Gap of a valence-bond solid of spins 3/2 and 5/2

An infinite chain repeats the sites A, B, C, D, of spins 3/2, 3/2, 5/2, 5/2. H = Σhᵢ has P(3) on AB, P(3) + 3P(4) on BC, P(3) + 3P(4) + 9P(5) on CD and P(3) + 3P(4) on DA, where P(J) projects two neighbours on total spin J. Bound the bulk gap Δ.

All bounds are rounded outwards (lower ones down, upper ones up). The percentage width comes from the printed bounds, as does the percentage after “at least”, which is rounded down.

The ground state Ω has n = 1, 2, 3, 2 spin-½ singlets on AB, BC, CD, DA, which caps J at 2, 2, 2, 2, and is unique by the AKLT argument. With x = Sᵢ·Sᵢ₊₁:
AB: J = 0, 1, 2, 3 has x = −15/4, −11/4, −3/4, 9/4, so h = (4x + 15)(4x + 11)(4x + 3)/5760
BC, DA: J = 1, 2, 3, 4 has x = −21/4, −13/4, −1/4, 15/4, so h = −(4x + 21)(4x + 13)(4x − 55)/13440
CD: J = 0, 1, 2, 3, 4, 5 has x = −35/4, −31/4, −23/4, −11/4, 5/4, 25/4

Upper bounds. The single mode ΣuᵢSᵢᶻΩ is orthogonal to Ω. Sᵢᶻ raises a bond's total spin J by at most 1, so the bond costs K|uᵢ − uᵢ₊₁|², with K the product of the top J's probability, the mean squared matrix element and the first penalty. Correlations are ⟨SᵢᶻSⱼᶻ⟩ = (Sᵢ+1)(Sⱼ+1)/3 times −n/(n+2) for each bond between.
bond | J: probability | squared element | K | −n/(n+2)
AB | 0: 1/6, 1: 5/12, 2: 5/12 | 2 → 3: 7/20 | 7/48 | −1/3
BC | 1: 9/16, 2: 7/16 | 2 → 3: 32/45 | 14/45 | −1/2
CD | 0: 2/9, 1: 7/15, 2: 14/45 | 2 → 3: 27/20 | 21/50 | −3/5
DA | 1: 9/16, 2: 7/16 | 2 → 3: 32/45 | 14/45 | −1/2
For uᵢ = (−1)ⁱ a cell has energy 4277/900 and squared norm 5254/171, so Δ ≤ 0.155. Optimizing a plane wave that alters Ω's matrix-product tensors on 1, 2, 3 sites (24, 98, 422 parameters, 0.8 s) gives Δ ≤ 0.155, 0.1263, 0.1249 at a phase per cell of 0. On 2 sites, waves with Sᶻ = 0, 1, 2 give 0.1263, 0.1263, 0.372.

On three sites the penalized spins of the two bonds overlap by 6j symbols. The lowest sectors of h₁ + h₂ with several states in which both bonds can be penalized:
sites | total spin | bond spins | overlaps | least nonzero level
ABC | 3/2 | 3 × 3 | [[1/5]] | 4/5
ABC | 5/2 | 3 × 3,4 | [[9/20,√7/28]] | 1400E³ − 7000E² + 9479E − 3312 = 0, E = 0.5445
ABC | 7/2 | 3 × 3,4 | [[√2/2,1/√14]] | 7E³ − 35E² + 44E − 9 = 0, E = 0.2528
BCD | 3/2 | 3,4 × 3 | [[9/20], [√7/28]] | 1400E³ − 7000E² + 9479E − 3312 = 0, E = 0.5445
BCD | 5/2 | 3,4 × 3,4 | [[7/10,√21/14], [√21/14,1/14]] | (35E² − 108E + 18)(35E² − 172E + 180) = 0, E = (54 − 3√254)/35
BCD | 7/2 | 3,4 × 3,4,5 | [[7√2/24,17√42/168,√22/24], [5√462/168,3√22/56,1/√672]] | 0.9488
DAB has the same least levels as ABC.
CDA has the same least levels as BCD.
Over all sectors, listed or not, the nonzero levels are at least 0.2528 on ABC and DAB; 0.1767 on BCD and CDA. As H² ≥ Σ(hᵢ + hᵢ₊₁)² − Σhᵢ², and h² is at most its largest weight times h, H² ≥ γH holds with γ, set by CD, equal to 0.1767 + 0.1767 − 9, which is not positive.

Lower bounds. Let εₘ be the least nonzero level of m consecutive terms with open ends. Terms more than 1 apart commute, so their products are ≥ 0, and ‖h‖ ≤ 9. Squaring the block and adding its translates, as Knabe did, then gives Δ ≥ (mεₘ − 9)/(m − 1), which no length below makes positive. More flexibly, a semidefinite program makes Σᵢⱼhᵢhⱼ/(m − |i − j|) − γΣhᵢ/m + Y⊗1 − 1⊗Y ≥ 0 on the block, where Y acts on the excited states of m − 1 terms, within each total spin. Over all translates Y cancels and only distant products are missing, so H² ≥ γH and Δ ≥ γ.
m | largest matrix | εₘ ≥ | its total spin and sites | unknowns in Y | γ | seconds
2 | 4 | 0.1767 | 5/2, BCD | 8 | fails (≈ −0.66) | 0.06
3 | 15 | 0.1564 | 2, BCDA | 114 | 0.0172 | 0.4
4 | 68 | 0.1457 | 5/2, ABCDA | 1743 | 0.1172 | 4
5 | 328 | 0.1460 | 0, BCDABC | – | not run | 1

What mattered at m = 4. Each version of that inequality is limited by a worst block state (uncertified), whose products at distance 0, 1, … add up to about the best γ, in units of its energy. With Y = 0 it has 15, 35, 35, 15% of its energy on successive terms (averaged over degenerate states), whereas Y forces equal shares, on average over where the block starts.
version | % of its energy in the leading parts of h | products by distance | γ
Y = 0 | CD(3): 44, BC(3): 22, DA(3): 22, AB(3): 9, the rest: 3 | 1.060, −1.327, 0.180, 0.002 | none
no products beyond distance 1 | CD(3): 33, BC(3): 23, DA(3): 23, AB(3): 16, the rest: 5 | 1.096, −1.264 | none
full | CD(3): 37, BC(3): 23, DA(3): 23, AB(3): 15, the rest: 2 | 1.048, −1.082, 0.148, 0.003 | 0.1172

So 0.1172 ≤ Δ ≤ 0.1249, a width of 6.2% of the upper bound. The bound from the best explicit u above is too high by at least 24%.